Ising model on the chain: how to share the energy among clusters

The infinite chain has a site at every integer x, and R is the distance between two sites. Each site has a spin σ = ±1, and H = Σ J σᵢσⱼ, counting each pair once, with couplings labelled by symmetry class.

class | R² | example | pairs per site
1 | 1 | 0 to 1 | 1
2 | 4 | 0 to 2 | 1
3 | 9 | 0 to 3 | 1
4 | 16 | −3 to 1 | 1

Bound the ground-state energy per site, E₀, for (J₁, J₂, J₃, J₄) = (−3, −1, 1, 1), (4, 2, 1, 1) and (3, 1, 1, 1).

Lower bounds given as decimals are rounded down. Gaps come from the printed bounds.

With spatial averages C = ⟨σᵢσⱼ⟩, the energy per site is E = J₁C₁ + J₂C₂ + J₃C₃ + J₄C₄. If a cluster's energy ε averages to E over its symmetry images, then E₀ ≥ min ε. Equal shares divide each coefficient by the number of such terms in the cluster. Optimized shares, from a linear program, move weight between terms that are congruent under the lattice's symmetries. Consistent marginals also allow differences of congruent products that are not in H, which average to zero too. Every bound is checked exactly on all states. The clusters need not be nested, and a site's letter also stands for its value.

sites | cluster | terms in C₁, C₂, C₃, C₄ | states up to symmetry
4 | a at −1, b at 0, c at 2, d at 3 | 2, 1, 2, 1 | 10
5 | a at −1, b at 0, c at 1, d at 2, e at 3 | 4, 3, 2, 1 | 20
7 | a at −2, b at −1, c at 0, d at 1, e at 2, f at 3, g at 4 | 6, 5, 4, 3 | 72
9 | a at −3, b at −2, c at −1, d at 0, e at 1, f at 2, g at 3, k at 4, l at 5 | 8, 7, 6, 5 | 272
11 | a at −4, b at −3, c at −2, d at −1, e at 0, f at 1, g at 2, k at 3, l at 4, m at 5, o at 6 | 10, 9, 8, 7 | 1056

The 5-site cluster can be checked by hand. The table below lists its states up to symmetry and a flip of all spins, with their sums of the terms in C₁, C₂, C₃, C₄, and their energies.
For (−3, −1, 1, 1), equal shares for (C₁, C₂, C₃, C₄) are (−3/4, −1/3, 1/2, 1), which gives ε₁ ≥ −19/6. Adding (1/12)(ab + de) − (1/12)(bc + cd), which averages to 0, gives ε₁′ ≥ −3.
For (4, 2, 1, 1), equal shares are (1, 2/3, 1/2, 1), which gives ε₂ ≥ −8/3. Adding −(1/12)(ab + de) + (1/12)(bc + cd), which averages to 0, gives ε₂′ ≥ −5/2.
For (3, 1, 1, 1), equal shares are (3/4, 1/3, 1/2, 1), which gives ε₃ ≥ −13/6. Adding (1/12)(ab + de) − (1/12)(bc + cd), which averages to 0, gives ε₃′ ≥ −2.

abcde | sums of its terms | 12ε₁ | 3ε₁′ | 6ε₂ | 6ε₂′ | 12ε₃ | 3ε₃′
+++++ | 4, 3, 2, 1 | −24 | −6 | 48 | 48 | 72 | 18
++++− | 2, 1, 0, −1 | −34 | −9 | 10 | 11 | 10 | 2
+++−+ | 0, 1, 0, 1 | 8 | 2 | 10 | 10 | 16 | 4
+++−− | 2, −1, −2, −1 | −38 | −9 | −4 | −5 | −10 | −2
++−++ | 0, −1, 2, 1 | 28 | 8 | 8 | 6 | 20 | 6
++−+− | −2, 1, 0, −1 | 2 | 1 | −14 | −15 | −26 | −6
++−−+ | 0, −3, 0, 1 | 24 | 6 | −6 | −6 | 0 | 0
+−++− | −2, −1, 2, −1 | 22 | 5 | −16 | −15 | −22 | −6
+−+−+ | −4, 3, −2, 1 | 24 | 6 | −12 | −12 | −24 | −6
+−−−+ | 0, −1, −2, 1 | 4 | 0 | −4 | −2 | −4 | −2

For (−3, −1, 1, 1), take σ = −1 only where x ≡ 0, 1, 2, 3 mod 8 (8-site cell). Its moments (C₁, C₂, C₃, C₄) are (1/2, 0, −1/2, −1), so E₀ ≤ −3. The table gives a lowest state of each cluster under equal shares, and its lower bounds. Gaps, in brackets, are relative to the ordering energy (a uniformly random configuration’s energy minus this one’s), 3. Consistent marginals gain nothing over optimized shares on these clusters. An entry “same” repeats the bound to its left.

sites | lowest state | equal | optimized
4 | ++−− | −4 (33%) | same
5 | +++−− | −19/6 (5.6%) | −3
7 | ++++−−− | −37/10 (23%) | −3
9 | +++++−−−− | −459/140 (9.3%) | −3
11 | ++++−−−−+++ | −307/90 (14%) | −3

So E₀ = −3. On 5 sites equal shares pick +++−−, which, averaged over the cluster's symmetries, gives ⟨bc⟩ = 0 but ⟨ab⟩ = 1, although these are congruent.

For (4, 2, 1, 1), take σ = −1 only where x ≡ 0, 1, 3, 6 mod 8 (8-site cell). Its moments are (−1/2, 0, 1/2, −1), so E₀ ≤ −5/2. Gaps, in brackets, are relative to the ordering energy, 5/2. Consistent marginals gain nothing over optimized shares on these clusters.

sites | lowest state | equal | optimized
4 | +−+− | −6 (140%) | same
5 | +−++− | −8/3 (6.7%) | −5/2
7 | +−++−+− | −83/30 (11%) | −5/2
9 | +−+−++−+− | −96/35 (9.7%) | −5/2
11 | +−++−+−−+−+ | −241/90 (7.1%) | −5/2

So E₀ = −5/2.

For (3, 1, 1, 1), take σ = −1 only where x ≡ 0 mod 2 (2-site cell). Its moments are (−1, 1, −1, 1), so E₀ ≤ −2. Gaps, in brackets, are relative to the ordering energy, 2. Consistent marginals gain nothing over optimized shares on these clusters.

sites | lowest state | equal | optimized
4 | +−+− | −4 (100%) | same
5 | ++−+− | −13/6 (8.3%) | −2
7 | +−++−+− | −23/10 (15%) | −2
9 | +−+−++−+− | −339/140 (21%) | −2
11 | +−+−++−+−+− | −2.238 (12%) | −2

So E₀ = −2.

The linear programs for the two largest clusters took 0.1 s on 9 sites and 1 s on 11 sites.